Moment hierarchy for the spin-1/2 Heisenberg model on a five-coordinated tetragonal net, J = (1, 0.4, 0.5)

Spins 1/2 sit on an infinite five-coordinated tetragonal net. Its 3D cell has eight sites (A1 to A8), and A2(−1,0,−1) is A2 shifted by (−1,0,−1) cells. Each cell's 20 bonds form three symmetry classes:
class 1, J₁ = 1: A1–A2, A1–A2(−1,0,−1), A3–A4, A3–A4(0,−1,−1), A5–A6, A5–A6(0,0,−1), A7–A8(0,0,−1), A7–A8(1,1,0) (making chains)
class 2, J₂ = 0.4: A1–A7, A1–A7(−1,0,0), A2–A6, A2–A6(0,1,0), A3–A5, A3–A5(−1,0,0), A4–A8, A4–A8(0,1,0) (making chains)
class 3, J₃ = 0.5: A1–A3, A2–A4(1,0,0), A5–A7(0,−1,0), A6–A8 (making dimers)
H = Σ J Sᵢ·Sⱼ counts each bond once, with ħ = 1. Bound the ground-state energy per site, e.

Bounds and proved ranges are rounded outwards (lower ends down, upper ends up), and a tiny safety margin can shift even round values. Gaps and percentages come from the printed numbers.

Let c₁, c₂, c₃ be the means of ⟨S·S⟩ over each class. Then e = c₁ + 0.4 c₂ + 0.25 c₃. Squares give a first bound. Their four-spin terms cancel by S×S = iS, and an unbonded pair is given its extreme S·S.
Let S be A1's spin, and L₁ the sum over A2, A2(−1,0,−1), L₂ the sum over A7, A7(−1,0,0) and L₃ the spin of A3. For U = −2.39 S − 0.5 L₁ − 0.17 L₂ − 0.22 L₃ + iS×(L₁ + 0.34 L₂ + 0.43 L₃) and V = 1.19 + S·(L₁ + 0.34 L₂ + 0.43 L₃),
  0 ≤ U†·U + V² = 5.700175 + 7.55 S·L₁ + 3.0158 S·L₂ + 3.7563 S·L₃ + L₁² + 0.68 L₁·L₂ + 0.865 L₁·L₃ + 0.1156 L₂² + 0.2941 L₂·L₃ + 0.187075 L₃².
On average S·L₁ = 2c₁, S·L₂ = 2c₂, S·L₃ = c₃, L₁² ≤ 2, L₁·L₂ ≤ 1, L₁·L₃ ≤ 0.5, L₂² ≤ 2, L₂·L₃ ≤ 0.5 and L₃² = 0.75, so 15.1 c₁ + 6.0316 c₂ + 3.7563 c₃ ≥ −1492997/160000.
Multiplying by 0.06623 gives e ≥ −0.61801 + R, with the remainder R = −0.00008 c₁ + 0.00053 c₂ + 0.00123 c₃ (rounded away from zero). Since c₁ ≤ 1/4, c₂ ≥ −3/4 and c₃ ≥ −3/4, R ≥ −0.00134. So e ≥ −0.6194.

Any state bounds e from above. These repeat a unit along the given cell vectors, perhaps with commuting or disjoint gates on top, so that interval arithmetic can evaluate them on the infinite lattice.
optimized unit | repeated by | e ≤
eight unentangled spins | (1,0,0) (0,1,0) (0,0,1) | −0.3317
eight spins with 20 commuting gates exp(−iθSᶻSᶻ), one a bond, in local axes | (1,0,0) (0,1,0) (0,0,1) | −0.4585
two 12-site clusters | (1,0,0) (1,−1,1) (0,2,1) | −0.4432
one 16-site cluster joined by four 4-site gates | (1,1,2) (1,0,0) (0,1,0) | −0.4657

The matrix ⟨P†Q⟩ over any list of operators is positive semidefinite in every state. A ground state averaged over symmetries keeps its energy, so entries can be equated under translations and 8 point operations, and many vanish or coincide by spin symmetries and time reversal. Optimizing over the remaining entries, or moments, is a semidefinite program, whose dual certificate is verified in interval arithmetic. The list is centred on A1, with 1 included, and reach is the sum of an operator's sites' distances from the centre, in bonds. For example, with A1, A2, A7 as sites 0 to 2, the matrix's real part, summed over components, includes
P \ Q | S₀ | S₁ | S₂ | iS₀×S₁ | iS₀×S₂
S₀ | 3/4 | c₁ | c₂ | −c₁ | −c₂
S₁ | c₁ | 3/4 | ⟨S₁·S₂⟩ | c₁ | 0
S₂ | c₂ | ⟨S₁·S₂⟩ | 3/4 | 0 | c₂
iS₀×S₁ | −c₁ | c₁ | 0 | 3/8 − (1/2)c₁ | (1/2)⟨S₁·S₂⟩
iS₀×S₂ | −c₂ | 0 | c₂ | (1/2)⟨S₁·S₂⟩ | 3/8 − (1/2)c₂

rung | operators added (how many) | moments | e ≥ | relative gap to −0.4657 | uncertified c₁, c₂, c₃ | seconds
1 | Sᵢ to reach 1 (6) | 13 | −1.2376 | 166% | −0.75, −0.75, −0.75 | <0.1
2 | Sᵢ to reach 2 (26) | 93 | −0.9953 | 114% | −0.70, −0.28, −0.75 | <0.1
3 | Sᵢ·Sⱼ on bonds to reach 4 (35) | 328 | −0.7030 | 51% | −0.52, −0.20, −0.40 | <0.1
4 | Sᵢ×Sⱼ on bonds to reach 1 (5) | 328 | −0.5608 | 20% | −0.45, −0.13, −0.24 | <0.1
5 | rank-2 SᵢSⱼ on bonds to reach 1 (5) | 328 | −0.5608 | 20% | −0.45, −0.13, −0.24 | <0.1
6 | products of spins two steps apart to reach 2 (90) | 1319 | −0.5474 | 18% | −0.45, −0.13, −0.21 | 1
7 | three-spin products to reach 2 (40) | 1319 | −0.5468 | 17% | −0.44, −0.13, −0.21 | 1
8 | Sᵢ·Sⱼ on bonds to reach 5 (95); Sᵢ×Sⱼ on bonds to reach 4 (35); rank-2 SᵢSⱼ on bonds to reach 4 (35); three-spin products to reach 3 (120) | 4339 | −0.5244 | 13% | −0.43, −0.12, −0.20 | 30
Rank 2 is the symmetric traceless part of the tensor product, and pairs two steps apart get all three products. Three-spin products live on connected triples, as Sᵢ(Sⱼ·Sₖ) and Sᵢ·(Sⱼ×Sₖ). The levels of a two-arm star require 2c₁ ≥ −1, but rungs 1, 2 and 3 have −1.50, −1.40 and −1.04. Rung 4 has −0.90.

Starting from rung 7's −0.5468, each group of operators is either dropped or extended by one shell, and the extensions' gains were used to choose rung 8:
operators | e ≥ if dropped | next reach (how many) | moments | e ≥ if extended
Sᵢ | −0.5470 | 3 (77) | 2841 | −0.5313
Sᵢ·Sⱼ on bonds | −0.5472 | 5 (95) | 2982 | −0.5385
Sᵢ×Sⱼ on bonds | −0.5468 | 3 (25) | 2242 | −0.5330
rank-2 SᵢSⱼ on bonds | −0.5468 | 3 (25) | 2242 | −0.5468
products of spins two steps apart | −0.5594 | 3 (150) | 2631 | −0.5459
three-spin products | −0.5474 | 3 (120) | 2242 | −0.5288
Dropping products of spins two steps apart costs most, 0.0126 or 16% of that rung's gap. Of the extensions that were run, that of three-spin products gains most, 0.018 or 22% of that rung's gap. Adding Sᵢ·Sⱼ on bonds gained 0.2923 at first, but only 0.0004 of that is lost by dropping them now.

Rung 8 raises the −0.6194 worked out above to −0.5244, with a separate certificate that isn't printed. So −0.5244 ≤ e ≤ −0.4657, which is 0.1340 to 0.1927 below the unentangled state's −0.3317. Minimizing and maximizing a mean under rung 7 and e ≤ −0.4657 bounds it too.
symmetry-averaged mean | rung 8, uncertified | best trial state | proved range
c₁ | −0.426 | −0.416 | −0.481 to −0.248
c₂ | −0.119 | −0.035 | −0.371 to 0.093
c₃ | −0.203 | −0.143 | −0.548 to 0.208
S·S on A1–A6(0,1,0) (2 steps) | 0.043 | not run | −0.188 to 0.226
S·S on A1–A4 (2 steps) | 0.131 | not run | ≥ −0.276
S·S on A1–A3(0,1,0) (3 steps) | −0.125 | not run | ≥ −0.597
S·S on A1–A8 (3 steps) | −0.004 | not run | not run
S·S on A1–A1(0,1,0) (4 steps) | 0.274 | not run | not run

At other values of J₃, rung 7 and a state with commuting gates, its repeating unit and angles chosen afresh for each row, give these bounds, beside the rung's uncertified means:
J₃ | e ≥ | e ≤ | relative gap | c₁ | c₂ | c₃ | S·S on A1–A6(0,1,0)
−0.1 | −0.5414 | −0.4827 | 12% | −0.45 | −0.22 | 0.13 | 0.17
0.1 | −0.5311 | −0.4661 | 14% | −0.45 | −0.20 | 0.06 | 0.14
0.3 | −0.5319 | −0.4502 | 18% | −0.46 | −0.16 | −0.08 | 0.08
0.7 | −0.5722 | −0.4840 | 18% | −0.42 | −0.11 | −0.30 | 0.02
0.9 | −0.6053 | −0.5140 | 18% | −0.40 | −0.11 | −0.36 | 0.01
1.3 | −0.6899 | −0.5889 | 17% | −0.34 | −0.11 | −0.48 | 0.01